A one-dimensional atom A₄B with contact forces

The real line holds four bosons A of mass 1 and charge −1 and a fixed centre B of charge 4. H = Σpᵢ²/2mᵢ + Σgᵢⱼδ(xᵢ − xⱼ) over ten pairs (ħ = 1), with the charges' products g(AA) = 1 and g(AB) = −4. Is A₄B stable, and where is the bottom E of its spectrum?

Decimal bounds, including those on the margin of stability, are rounded outwards (lower ones down, upper ones up). Percentages come from the printed bounds.

A pair of reduced mass μ has the cusp exp(−κ|x|), with κ = −μg: κ(AA) = −1 × 1/2 = −1/2 and κ(AB) = 4 × 1 = 4. So AB is bound at −½ × 4 × 4 = −8.

Share each particle's kinetic energy equally among its attractive pairs (one for A), which then have reduced masses μ(AB) = 1. Dropping the AA repulsion leaves E ≥ −Σμg²/2 = −32.

Barta: E is at least the least Hψ/ψ of any positive ψ. The product ψ of the ten cusps cancels every δ, and decays in each gap at the rate a = Σκ of the pairs spanning it. With vᵢ = −∂ᵢ ln ψ/mᵢ, the three orderings up to reflection have
ordering | a | v | Hψ/ψ = −Σ½mv² | probability
AAAAB | 5/2, 6, 21/2, 16 | −5/2, −7/2, −9/2, −11/2, 0 | −25/8 − 49/8 − 81/8 − 121/8 = −69/2 | 1/13
AAABA | 5/2, 6, 21/2, 5/2 | −5/2, −7/2, −9/2, 0, 5/2 | −25/8 − 49/8 − 81/8 − 25/8 = −45/2 | 32/65
AABAA | 5/2, 6, 6, 5/2 | −5/2, −7/2, 0, 7/2, 5/2 | −25/8 − 49/8 − 49/8 − 25/8 = −37/2 | 28/65
The least value, in AAAAB, proves E ≥ −69/2 = −34.5000. The probabilities go as 1/Πa, halved for AABAA with no separate mirror image, and averaging gives E ≤ −217/10 = −21.7000.

The v need not be a gradient. Squaring ∂ᵢ + mᵢvᵢ proves E ≥ −max Σ½mv² whenever the separation speeds of two neighbours, before and after their exchange, add up to at least −2g: −2 for AA and 8 for AB. The centre B keeps v = 0. The optimum rounds to this, with v reversed and negated in mirror images.
ordering | v | Σ½mv²
AAAAB | −1.63, −2.63, −3.63, −4.63, 0 | 22.0938
AAABA | −2.21, −3.21, −4.21, 0, 3.37 | 22.1346
AABAA | −2.79, −3.79, 0, 3.79, 2.79 | 22.1482
In AAABA, for instance, AA has 2 × (−1) = −2, AB has 4.21 + 3.79 = 8 with AABAA and BA has 3.37 + 4.63 = 8 with AAAAB. Hence E ≥ −22.1482.

For an upper bound, let the rate in a gap depend freely on the two groups that it separates: a = 2.7 for A–A₃B, 15.1 for B–A₄, 6.2 for A₂–A₂B and 10.4 for AB–A₃.
ordering | probability | v | Σ½mv² | contacts Σga
AAAAB | 0.0886 | −2.7, −3.5, −4.2, −4.7, 0 | 29.64 | 2.7 + 6.2 + 10.4 − 60.4 = −41.1
AAABA | 0.4957 | −2.7, −3.5, −4.2, 0, 2.7 | 22.24 | 2.7 + 6.2 − 41.6 − 10.8 = −43.5
AABAA | 0.4157 | −2.7, −3.5, 0, 3.5, 2.7 | 19.54 | 2.7 − 24.8 − 24.8 + 2.7 = −44.2
The unrounded entries give E ≤ −21.8077, and sums of 3, 8 and 24 such functions, with identical particles told apart and then symmetrized, give −21.8806, −21.9064 and −21.9225 (7.7 s).

Against E ≤ −21.9225, relative gaps are 46% for shared kinetic energy, 57% for Barta and 0.97% for the unrounded v, whose bound is −22.1341 (9 ms). Dropping the AA repulsion lowers that to −32.000. Uncertified, the optimum's multipliers (and the trial state) give probability 0.500 (0.499) to AAABA, 0.366 (0.396) to AABAA and 0.134 (0.105) to AAAAB, while ⟨δ⟩ is 1.28 (1.37) for AA and 3.25 (3.25) for AB.

The same bound on the fragments gives thresholds of at least −18.8147 for A + A₃B, at least −14.1878 for A₂ + A₂B, −8 for AB + A₃ and 0 for B + A₄. So A₄B is stable, by at least 3.1078, or about 14% of |E|.